Do the singlet and triplet cross? 4 electrons in 5 orbitals of V(CN)₂(CH₃)₂⁺ with its V–C10 bond stretched to 2.85 Å, and a second shape

V(CN)₂(CH₃)₂⁺, tetrahedral at the metal, with its V–C10 bond stretched from 2.04 to 2.85 Å. Bond lengths in Å: V–C6 2.04. We keep 4 electrons in 5 localized RHF/6-31G orbitals, and freeze the other 62. Filled in the mean field: 1 = σ(V–C6), 2 = σ(V–C10). Empty: 3 = dxz(V), 4 = σ*(V–C6), 5 = dyz(V).
H = Σ h_pq E_pq + ½ Σ (pq|rs) (E_pq E_rs − δ_qr E_ps), where E_pq = a†_p↑ a_q↑ + a†_p↓ a_q↓. It is defined by these rounded integrals, in millihartree, with h_pq = h_qp and (pq|rs) = (qp|rs) = (rs|pq). Any others are small, and are set to zero.
h11 = −1895, h22 = −1984, h33 = −2039, h44 = −1640, h55 = −1911, h12 = 112, h14 = −180, h24 = 66, h35 = 19
(11|11) = 469, (11|22) = 374, (11|33) = 408, (11|44) = 425, (11|55) = 381, (22|22) = 570, (22|33) = 570, (22|44) = 427, (22|55) = 551, (33|33) = 684, (33|44) = 480, (33|55) = 607, (44|44) = 454, (44|55) = 450, (55|55) = 632
(12|12) = 22, (13|13) = 7, (14|14) = 129, (15|15) = 7, (23|23) = 21, (24|24) = 20, (25|25) = 19, (34|34) = 10, (35|35) = 24, (45|45) = 13
(11|12) = −48, (11|14) = −41, (11|24) = −8, (11|35) = 7, (22|12) = −20, (22|14) = 116, (22|24) = −42, (22|35) = −15, (33|12) = −32, (33|14) = 137, (33|24) = −42, (33|35) = −7, (44|12) = −42, (44|14) = 24, (44|24) = −23, (44|35) = 5, (55|12) = −28, (55|14) = 127, (55|24) = −40, (55|35) = −5
(12|14) = 9, (12|24) = 11, (12|35) = −6, (13|23) = −4, (13|25) = −2, (13|34) = 6, (14|24) = −28, (14|35) = −2, (15|25) = −3, (15|45) = 8, (23|25) = 3, (23|34) = −5, (23|45) = 4, (24|35) = −3, (25|45) = −4, (34|45) = −2

H′ is for the same electrons at another shape. V(CN)₂(CH₃)₂⁺, tetrahedral at the metal, with its V–C10 bond stretched from 2.04 to 3.40 Å. Bond lengths in Å: V–C6 2.04. We keep 4 electrons in 5 delocalized RHF/6-31G orbitals, named by their main parts, and freeze the other 62. Filled in the mean field: 1 = σ(V–C6) + d(V), 2 = σ(V–C6) − d(V). Empty: 3 = dxz(V), 4 = σ*(V–C6), 5 = dyz(V).
H′ has the same form, plus the constant 70 for the change in the energy of the nuclei and frozen electrons:
h11 = −2060, h22 = −1918, h33 = −2052, h44 = −1653, h55 = −1947, h12 = 80, h14 = −175, h24 = −44, h35 = 30
(11|11) = 530, (11|22) = 454, (11|33) = 497, (11|44) = 461, (11|55) = 475, (22|22) = 467, (22|33) = 513, (22|44) = 419, (22|55) = 503, (33|33) = 682, (33|44) = 486, (33|55) = 615, (44|44) = 449, (44|55) = 459, (55|55) = 649
(12|12) = 91, (13|13) = 18, (14|14) = 102, (15|15) = 13, (23|23) = 14, (24|24) = 39, (25|25) = 12, (34|34) = 11, (35|35) = 25, (45|45) = 14
(11|12) = −10, (11|14) = 21, (11|24) = −27, (22|12) = −70, (22|14) = 58, (22|24) = 18, (22|35) = −14, (33|12) = −108, (33|14) = 123, (33|24) = 47, (33|35) = −9, (44|12) = −25, (44|14) = 38, (44|24) = −4, (44|35) = 2, (55|12) = −116, (55|14) = 117, (55|24) = 45, (55|35) = −7
(12|14) = −80, (12|24) = −38, (12|35) = 10, (13|15) = 3, (13|23) = −9, (13|25) = −3, (13|34) = 8, (13|45) = −3, (14|24) = 44, (15|25) = −7, (15|45) = 9, (23|25) = 2, (23|45) = 2, (24|35) = −4, (34|45) = −2

Do the lowest singlet and triplet levels change places between the two shapes? Prove the answer. Only the symmetries named below are compared. The answer is for these Hamiltonians, not the real molecule. The exact low levels and their states were computed first, by diagonalization. No proof relies on them, but they were used to pose the problem, and help to choose the symmetry, where to start and which bounds to try or keep. A ket such as |20u0d⟩ is the normalized, spin-adapted configuration with those occupations n1, n2, …, where u and d are single electrons that raise and lower the running spin by ½ (Condon–Shortley phases, creators in orbital order). Numbers are shown rounded, so 0.00 need not be exactly zero, and bounds are rounded outwards. Any number whose inputs aren't all shown comes from unrounded values, and a list of the lowest or largest may stop within a tie.

Setting up
Every term of H conserves the parity of n3 + n5. ¹E₁ ≤ ¹E₂ ≤ … are the levels of H on the 28 singlet configurations of 4 electrons with n3 + n5 even.
Measure energies from ⟨22000|H|22000⟩ = 2h11 + 2h22 + (11|11) + (22|22) + 4(11|22) − 2(12|12) = −2·1895 − 2·1984 + 469 + 570 + 4·374 − 2·22 = −5267. The mean field of |22000⟩, F_pq = h_pq + Σ_r n_r [(pq|rr) − ½(pr|rq)], has F11 = −700, F22 = −688, F33 = −111, F44 = −85, F55 = −73 and F12 = 44, with the rest at most 1 in size.
The lowest diagonal energies:
  |22000⟩ at 0
  ⟨20200|H|20200⟩ = 2F33 − 2F22 + (22|22) + (33|33) − 4(22|33) + 2(23|23) = −2·111 + 2·688 + 570 + 684 − 4·570 + 2·21 = 170 (σ(V–C10)² → dxz(V)²)
  |20u0d⟩ at 191, |2u0d0⟩ at 216
³E₁ ≤ ³E₂ ≤ … are the levels of H on the 45 triplet configurations of 4 electrons.
The lowest diagonal energies:
  ⟨2uu00|H|2uu00⟩ = F33 − F22 − (22|33) = −111 + 688 − 570 = 7 (σ(V–C10) → dxz(V))
  |2u00u⟩ at 64, |20u0u⟩ at 143, |2u0u0⟩ at 176
Every term of H′ conserves the parity of n3 + n5. ¹E′₁ ≤ ¹E′₂ ≤ … are the levels of H′ on the 28 singlet configurations of 4 electrons with n3 + n5 even. In the working for a level of H′, every H and integral refers to H′. The mean field of |22000⟩ in H′ has F11 = −713, F22 = −634, F33 = −64, F44 = −34 and F55 = −16, with the rest at most 3 in size.
The lowest diagonal energies:
  |22000⟩ at 12
  ⟨2u0d0|H′|2u0d0⟩ = 12 + F44 − F22 − (22|44) + 2(24|24) = 12 − 34 + 634 − 419 + 2·39 = 271
  |20200⟩ at 277, |20u0d⟩ at 301
³E′₁ ≤ ³E′₂ ≤ … are the levels of H′ on the 45 triplet configurations of 4 electrons.
The lowest diagonal energies:
  ⟨2uu00|H′|2uu00⟩ = 12 + F33 − F22 − (22|33) = 12 − 64 + 634 − 513 = 69
  |2u00u⟩ at 127, |u2u00⟩ at 164, |2u0u0⟩ at 193, |u20u0⟩ at 230

Second-order estimates
A configuration with coupling r that lies Δ higher should lower a state by the gain √(Δ²/4 + r²) − Δ/2 ≈ r²/Δ. Summed gains steer the work but prove nothing:
  ¹E₁ from |22000⟩: 0 − 23 for |02020⟩ (r = 129, Δ = 711) − 3.0 for |ud020⟩ (r = 39.6, Δ = 513) − 5.0 for the rest = −31
  ³E₁ from |2uu00⟩: 7 − 22 for |0uu20⟩ (r = 129, Δ = 744) − 3.7 for |2u00u⟩ (r = 15, Δ = 57) − 6.3 for the rest = −25
  ¹E′₁ from |22000⟩: 12 − 14.6 for |02020⟩ (r = 102, Δ = 697) − 5.9 for |ud020⟩ (r = −62.2, Δ = 654) − 5.6 for the rest = −14
  ³E′₁ from |2uu00⟩: 69 − 70 for |u2u00⟩ (r = 108, Δ = 95) − 15 for |0uu20⟩ (r = 102, Δ = 700) − 36 for the rest = −52

So try to prove ³E₁ − ¹E₁ > 0, which takes a lower bound on ³E₁ and an upper bound on ¹E₁.

A trial state for ¹E₁
Let ψ be the normalized lowest state in a trial space of selected configurations, with the mean μ (an upper bound), the residual r = (H − μ)ψ and the variance σ² = |r|². Select |22000⟩. Then μ = 0.0 and σ² = 19600. Each addition cancels its share of σ², but brings new residuals.
Candidates to add:
  |20200⟩: r = 21, Δ = 170, gain 2.6, share 2%
  |20002⟩: r = 19, Δ = 266, gain 1.4, share 2%
  |ud020⟩ (σ(V–C6) σ(V–C10) → σ*²): r = 39.6, Δ = 513, gain 3.0, share 8%
  |02020⟩ (σ(V–C6)² → σ*²): r = 129, Δ = 711, gain 23, share 85%
This step's goal is to bring the upper bound on ¹E₁ below −28.8. Steps of up to four configurations were tried, but the best of each size falls short of that, so settle for a smaller one. Add |20200⟩ and |02020⟩, the best two of these for μ. Then μ = −24.88 and σ² = 2090. Choosing by gain gives μ = −24.4, σ² = 1470.
Candidates to add:
  |20020⟩ (σ(V–C10)² → σ*²): r = 0.979·20 − 0.17·22 − 0.106·10 = 14.8, Δ = 587, gain 0.37, share 10%
  |20002⟩ (σ(V–C10)² → dyz(V)²): r = 0.979·19 − 0.106·24 = 16.1, Δ = 291, gain 0.89, share 12%
  |u20d0⟩ (σ(V–C6) → σ*): r = −0.172·92 = −15.8, Δ = 473, gain 0.53, share 12%
  |ud020⟩: r = 0.979·40 − 0.17·51 = 30, Δ = 538, gain 1.7, share 43%
  |00220⟩ (σ(V–C6)² σ(V–C10)² → dxz(V)² σ*²): r = −0.1055·129 − 0.172·21 = −17.22, Δ = 972, gain 0.305, share 14%
This step's goal is to bring the upper bound on ¹E₁ below −27.6. Steps of fewer configurations were tried first, but the best of each size falls short of that. Add |20002⟩, |u20d0⟩ and |ud020⟩, the best three of these for μ. Then μ = −28.06 and σ² = 684. Choosing by share gives μ = −27.7, σ² = 683.

A lower bound on ³E₁
The bootstrap bounds an operator from below by writing it, at fixed electron number and spin, as a constant plus spin-summed squares |O|² = O†O of combinations of aa, a†a† or a†a (the P, Q and G conditions). Its certificates are checked exactly but not printed. The bootstrap of H itself gives ³E₁ ≥ −26.7. Below, S_pq = ½ a†_p σ a_q is a spin density and P†_pq creates a normalized singlet pair. In |2uu00⟩ the squares add up to 33.7, with 9 from densities, 16 from spin densities, 6 from hole pairs and the rest from electron pairs. That includes 15 from 280|S_14 + 0.3S_44 − 0.2S_24 − 0.2S_41 + 0.2S_11 + …|² and 5.9 from 157|P†_14 − 0.8P†_11 − 0.2P†_44 + …|².

Hence ³E₁ − ¹E₁ ≥ −26.7 + 28 = 1.3, which is above 0. At the first shape the singlet is lower.

So try to prove ³E′₁ − ¹E′₁ < 0, which takes an upper bound on ³E′₁ and a lower bound on ¹E′₁.

A trial state for ³E′₁
Select |2uu00⟩. Then μ = 69.0 and σ² = 37200.
Candidates to add:
  |u2u00⟩: r = 108, Δ = 95, gain 70, share 31%
  |uduu0⟩: r = 67, Δ = 408.5, gain 11, share 12%
  |02uu0⟩: r = −80, Δ = 480, gain 13, share 17%
  |0uu20⟩: r = 102, Δ = 700, gain 15, share 28%
This step's goal is to bring the upper bound on ³E′₁ below −39.1. Steps of up to five configurations, from a longer list, were tried, but the best of each size falls short of that, so settle for a smaller one. Add |u2u00⟩, |02uu0⟩ and |0uu20⟩, the best three of these for μ. Then μ = −17.48 and σ² = 2530.
Candidates to add:
  |2u00u⟩ (dxz(V) → dyz(V)): r = 0.84·11 + 0.52·10 = 14.4, Δ = 144, gain 1.4, share 8%
  |uuud0⟩: r = 0.844·31.2 − 0.14·85 − 0.52·6.9 + 0.038·51 = 12.8, Δ = 429, gain 0.38, share 6%
  |u0u20⟩: r = −0.84·44 − 0.52·39 + 0.14·113 − 0.038·38 = −43, Δ = 645, gain 2.9, share 73%
Add |u0u20⟩, the best one of these for μ. Then μ = −20.4 and σ² = 746. Instead, |2u00u⟩ gives μ = −18.9, σ² = 2900; |uuud0⟩ gives μ = −17.9, σ² = 2330.

A lower bound on ¹E′₁
The bootstrap of H′ itself gives ¹E′₁ ≥ −13.6. In |22000⟩ the squares add up to 25.6, with 6 from densities, 1 from spin densities, 6 from hole pairs and the rest from electron pairs. That includes 5.3 from 156|P†_11 + 0.7P†_12 − 0.6P†_14 + 0.5P†_22 + 0.2P†_44 + …|² and 4.8 from 80|E_14 + 0.4E_24 + 0.4n3 − 0.4E_21 + 0.15E_41 + …|².

Hence ³E′₁ − ¹E′₁ ≤ −20.4 + 13.6 = −6.8, which is below 0. At the second shape the triplet is lower. So they change places.